Bounds from concavity in the mass-imbalanced Hubbard model on a chain with four-rings and three sites per cell at n = 1/3

Spin-½ electrons move on an infinite one-dimensional lattice with sites A, B and C in each cell. Each cell's bonds, with the far end's cell offset in brackets, are of four types:
  α: A–C
  β: B–C
  γ: A–B(1), B–A(1)
  δ: B–B(1)
Coordination numbers are 3 for A, 5 for B, and 2 for C.

  H = Σ_bonds [−t↑ T↑_ij − t↓ T↓_ij] + Σ_sites U d_i,

with T↑_ij = c†_i↑ c_j↑ + h.c., T↓_ij = c†_i↓ c_j↓ + h.c., n_i = n_i↑ + n_i↓ and d_i = n_i↑ n_i↓. Here t↑ = 1, t↓ = 0.2 and U = 3. There are n = 1/3 electrons per site, or 1 per cell, with any magnetization, and e is the ground-state energy per site. What do energy bounds at other values of t↓ prove about w = ⟨∂H/∂t↓⟩ per site, in any ground state at t↓ = 0.2?

Bounds on e and w are rounded outwards (lower ones down, upper ones up). Gaps come from the printed numbers.

Here w = −(1/3)⟨T↓_ij on α bonds⟩ − (1/3)⟨T↓_ij on β bonds⟩ − (2/3)⟨T↓_ij on γ bonds⟩ − (1/3)⟨T↓_ij on δ bonds⟩, averaged over equivalent terms. The ground state at t↓ = 0.2 is a trial state at any other t↓, so e(t↓) ≤ e(0.2) + (t↓ − 0.2)w. A lower bound at a larger t↓ therefore limits w from below, and one at a smaller t↓ from above.

Lower bounds come from Anderson's argument. In a symmetry-averaged state equivalent terms have equal means, so one cell of H − μ Σ n_i has the same mean as any cluster operator h with the same total coefficient for each type of term. That mean is at least the lowest level of h over all particle numbers. The coefficients are optimized on the sites A0 B0 C0 B1, and then on A0 B0 C0 A1 B1 C1 B2, there with T_ij and S_i·S_j allowed on further pairs (T_ij = Σ_σ (c†_iσ c_jσ + h.c.) and S_i the spin at i), in 3 s a point. Sites are named by position, so B1 is site B of cell 1. Upper bounds are from matrix-product states of bond dimension up to 56. The gap between the two is given relative to the energy that the upper bound gains over uncorrelated sites, filled at random so as to minimize just the on-site terms. These have energy 0.

At t↓ = 0.2, with sites numbered from 1 as listed, the coefficients on four sites, at μ = −0.64, round to
  h = −0.2 T↓_13 − 0.2 T↓_23 − 0.4 T↓_14 − 0.2 T↓_24 − T↑_13 − T↑_23 − 2 T↑_14 − T↑_24 + 3 d_1 + 1.5 d_2 + 1.5 d_4 + 3 d_3 + 0.64 n_1 + 0.08 n_2 + 0.56 n_4 + 0.64 n_3.
With 0, 1, 2, … electrons the lowest levels are about 0.00, −2.099, −2.099, −1.50, −0.44, 1.27, 3.76, 7.22, 12.84. The proved minimum gives e ≥ [−2.0987 − 0.64]/3 ≥ −0.913.

At t↓ = 0.4, the coefficients on four sites, at μ = −0.99, round to
  h = −0.4 T↓_13 − 0.4 T↓_23 − 0.8 T↓_14 − 0.4 T↓_24 − T↑_13 − T↑_23 − 2 T↑_14 − T↑_24 + 3 d_1 + 1.69 d_2 + 1.31 d_4 + 3 d_3 + 0.99 n_1 + 0.18 n_2 + 0.81 n_4 + 0.99 n_3.
The levels are about 0.00, −1.836, −1.837, −1.14, 0.06, 2.15, 5.09, 9.03, 14.94. The proved minimum gives e ≥ [−1.8373 − 0.99]/3 ≥ −0.943.

The table's other lower bounds, including all those on 7 sites, come from separate certificates that are not shown. Unless stated otherwise, what follows uses the better lower bound in each row.
t↓ | lower bound, 4 sites | lower bound, 7 sites | upper bound | gap
0 | −0.913 | −0.700 | – | –
0.05 | −0.913 | −0.700 | – | –
0.1 | −0.913 | −0.700 | −0.664 | 5.4%
0.15 | −0.913 | −0.700 | – | –
0.2 | −0.913 | −0.700 | −0.664 | 5.4%
0.3 | −0.914 | −0.704 | – | –
0.4 | −0.943 | −0.725 | −0.664 | 9.2%
0.6 | −1.008 | −0.813 | – | –
0.8 | −1.082 | −0.907 | – | –

The chords from t↓ = 0.2 are:
  to 0: w ≤ (−0.664 + 0.700)/0.2 ≤ 0.180
  to 0.05: w ≤ (−0.664 + 0.700)/0.15 ≤ 0.240
  to 0.1: w ≤ (−0.664 + 0.700)/0.1 ≤ 0.360
  to 0.15: w ≤ (−0.664 + 0.700)/0.05 ≤ 0.720
  to 0.3: w ≥ (−0.704 + 0.664)/0.1 ≥ −0.400
  to 0.4: w ≥ (−0.725 + 0.664)/0.2 ≥ −0.305
  to 0.6: w ≥ (−0.813 + 0.664)/0.4 ≥ −0.373
  to 0.8: w ≥ (−0.907 + 0.664)/0.6 ≥ −0.405
So −0.305 ≤ w ≤ 0.180, from t↓ = 0.4 and 0. The trial state has 0.000 (uncertified). With four sites the range is −0.697 to 1.245. The short chord to 0.3 is not the best, and over so small a step the gap 0.036 amounts to 0.36 in w.

At t↓ = 0.1 the best chords go to 0.3 and 0: w ≥ (−0.704 + 0.664)/0.2 ≥ −0.200 and w ≤ (−0.664 + 0.700)/0.1 ≤ 0.360, against 0.000 in the trial state.
At t↓ = 0.4 the best chords go to 0.8 and 0: w ≥ (−0.907 + 0.664)/0.4 ≥ −0.608 and w ≤ (−0.664 + 0.700)/0.4 ≤ 0.090, against 0.000 in the trial state.
These two ranges overlap, so they do not prove that w changes at all. Concavity also fills in the table: e(0.25) is at least the average of −0.700 and −0.704, so at least −0.702, and at most −0.664 + 0.05 × (0.180) ≤ −0.655.